Bose–Hubbard model on the ruby lattice at fixed chemical potential: moment bootstrap

Each site of the infinite ruby lattice (the 3.4.6.4 tiling) holds any number of bosons, n = b†b. A site has 2 hexagon bonds and 2 triangle bonds.
H = −Σ_hexagon (b_i†b_j + h.c.) − 2 Σ_triangle (b_i†b_j + h.c.) + 15 Σ n_i(n_i − 1) − 29 Σ n_i.
Bound e, the lowest energy per site over all particle numbers.

Bounds and proved ranges are rounded outwards (lower ends down, upper ends up). Gaps come from the rounded bounds.

For a first lower bound, dropping (b_i − b_j)†(b_i − b_j) ≥ 0 from every bond leaves 15n(n − 1) − 35n on each site. For n = 0, 1, 2, … this convex function starts 0, −35, −40, −15, 40, so e ≥ −40.

Trial states give the upper bounds −32.79 from a mean-field product with ⟨n⟩ = 1.55 and |⟨b⟩| = 0.97; −33.13 from a product of clusters of 3 sites.

The bootstrap works with the moments of a large periodic lattice's ground state, which stays a ground state when averaged over the space group, complex conjugation and the global phase. Let 1 be a neighbour of site 0 across a hexagon bond and 2 be a neighbour across a triangle bond, and average over the choices. Then
e = −29⟨n⟩ + 15⟨b†²b²⟩ − 2⟨b₀†b₁⟩ − 4⟨b₀†b₂⟩.
Minimizing this under constraints that the ground state obeys gives a lower bound. For any operators O, the matrix ⟨O†O′⟩ is positive (positivity), and ⟨[H, O]⟩ = 0 (stationarity). As no O can lower the energy, the matrix G(O, O′) = ½⟨O†[H, O′] + O′†[H, O]⟩ is positive too (stability). For example,
G(b, b) = 29⟨n⟩ − 30⟨b†²b²⟩ + 2⟨b₀†b₁⟩ + 4⟨b₀†b₂⟩
G(b†, b†) = −29 + 31⟨n⟩ + 30⟨b†²b²⟩ − 2⟨b₀†b₁⟩ − 4⟨b₀†b₂⟩
G(n, n) = 2⟨b₀†b₁⟩ + 4⟨b₀†b₂⟩
G(b², b²) = 28⟨b†²b²⟩ − 60⟨b†³b³⟩ + 4⟨b₀†²b₀b₁⟩ + 8⟨b₀†²b₀b₂⟩
G(b†b², b†b²) = −⟨b†²b²⟩ − 61⟨b†³b³⟩ − 30⟨b†⁴b⁴⟩ + 4⟨b₀†²b₀b₁⟩ + 8⟨b₀†²b₀b₂⟩ + 2⟨b₀†³b₀²b₁⟩ + 4⟨b₀†³b₀²b₂⟩
G(b†², b†²) = −56 + 248⟨n⟩ + 332⟨b†²b²⟩ + 60⟨b†³b³⟩ − 8⟨b₀†b₁⟩ − 16⟨b₀†b₂⟩ − 4⟨b₀†²b₀b₁⟩ − 8⟨b₀†²b₀b₂⟩
G(b, b†b²) = −⟨b†²b²⟩ − 30⟨b†³b³⟩ + 2⟨b₀†²b₀b₁⟩ + 4⟨b₀†²b₀b₂⟩

The first rung is positivity for the operators 1, b₀², b₀³, and b, b† and n on site 0 and its 4 neighbours. Later rungs add stationarity and stability, which grow with the moments in use, and these groups of operators with their adjoints (not counting any that the first rung has):
hops (8 operators): b_i†b_j, n_j on bonds at site 0
far (40 operators): b within three steps
two-step (28 operators): b_i†b_k for two-step paths that contain site 0, other than the hops
cubics (42 operators): b_i, n_i b_i, n_i b_j, b_i†b_j² on the hops' bonds
pairs (17 operators): b_i², b_i b_j there
quartics (25 operators): b_i†²b_i², b_i†²b_i b_j, n_i n_j there
integers: ⟨O†(n₀ − m)(n₀ − m − 1)O′⟩ is positive, for m = 0…3 and O of degree 2 or less
Each dual certificate is checked in interval arithmetic. Its residual is controlled by a priori bounds ⟨b†ᵏbᵏ⟩ ≤ 2.2, 2.6, 1.9, 0.72, … for k = 1, 2, …, which follow from G(bᵏ, bᵏ) ≥ 0.

Each row keeps the earlier constraints. Where there was a choice, the first column shows the gap that each candidate would leave, and the best was taken. Gaps to −33.13 are relative to the size of the best trial state's hopping energy, which is 5.93.
gap if added | added | moments | largest matrix | e ≥ | gap | seconds (other candidates excluded)
– | first rung | 13 | 6 | −41.67 | 144% | 0.03
– | stationarity and stability | 24 | 6 | −41.67 | 144% | 0.05
hops 35%, far 144%, two-step 64%, cubics 53%, pairs 144%, quartics 78%, integers 116% | hops | 126 | 14 | −35.18 | 35% | 0.1
far 35%, two-step 30%, cubics 31%, pairs 32%, quartics 17%, integers 35% | quartics | 304 | 39 | −34.14 | 17% | 0.2
far 17%, two-step 14%, cubics 17%, pairs 17%, integers 14% | two-step | 655 | 67 | −33.94 | 14% | 2
far 14%, cubics 14%, pairs 14%, integers 11% | integers | 695 | 67 | −33.80 | 11% | 2
far 11%, cubics 10%, pairs 11% | cubics | 1038 | 67 | −33.74 | 10% | 4
far 8.9%, pairs 10% | far | 1709 | 67 | −33.66 | 8.9% | 11
– | pairs | 1709 | 67 | −33.66 | 8.9% | 12
The last rung has 212 stationarity equations. Its gap is 29% without stability, 15% without quartics, 13% without hops, 12% without integers, 11% without cubics, 10% without two-step, 10% without far, 9.3% without stationarity and still 8.9% without pairs.

Some optimal moments of the first and last rungs follow. They are uncertified, and quantities at an optimum use their unrounded values. Extremizing a moment on the last rung, with the energy held below the best trial state's, proves a range for it. A dash marks a first-rung moment that isn't in e, or a range that wasn't calculated.
moment | first rung | last rung | proved range
⟨n⟩ | 1.67 | 1.58 | 1.38 to 1.76
⟨b†²b²⟩ | 1.11 | 1.23 | 0.82 to 1.60
⟨b₀†b₁⟩ | 1.67 | 0.97 | 0.54 to 1.14
⟨b₀†b₂⟩ | 1.667 | 1.080 | –
⟨n₀n₁⟩ | – | 2.448 | –
⟨b†³b³⟩ | – | 0.168 | –
At the last optimum, G(b, b†b²)² ≤ G(b, b) G(b†b², b†b²) reads 0.943² ≤ 15.2 × 4.28. The density is strictly between 1 and 2, which excludes a Mott insulator of integer filling. In all, −33.66 ≤ e ≤ −33.13. Fitted to the last rung's moments, the operator A ≈ b₀ + 1.82n₀b₀ − 0.72 Σ_hexagon b_j − 1.27 Σ_triangle b_j + 0.29n₀ Σ_hexagon b_j + 0.51n₀ Σ_triangle b_j − 0.31 Σ_hexagon n_j b_j − 0.33 Σ_triangle n_j b_j has ⟨A†A⟩ = 0.051 before rounding, against 1.6 for its first term alone, so its square is a nearly tight constraint.

With stationarity, stability, hops, quartics and two-step added, at other chemical potentials:
coefficient of Σ n | e ≥ | trial state's e | ⟨n⟩
−14 | −15.01 | −14.62 | 0.90 to 1.13
−43/2 | −23.23 | −22.70 | 1.03 to 1.46
−73/2 | −47.10 | −45.99 | 1.59 to 2.04
−44 | −61.75 | −60.70 | 1.83 to 2.28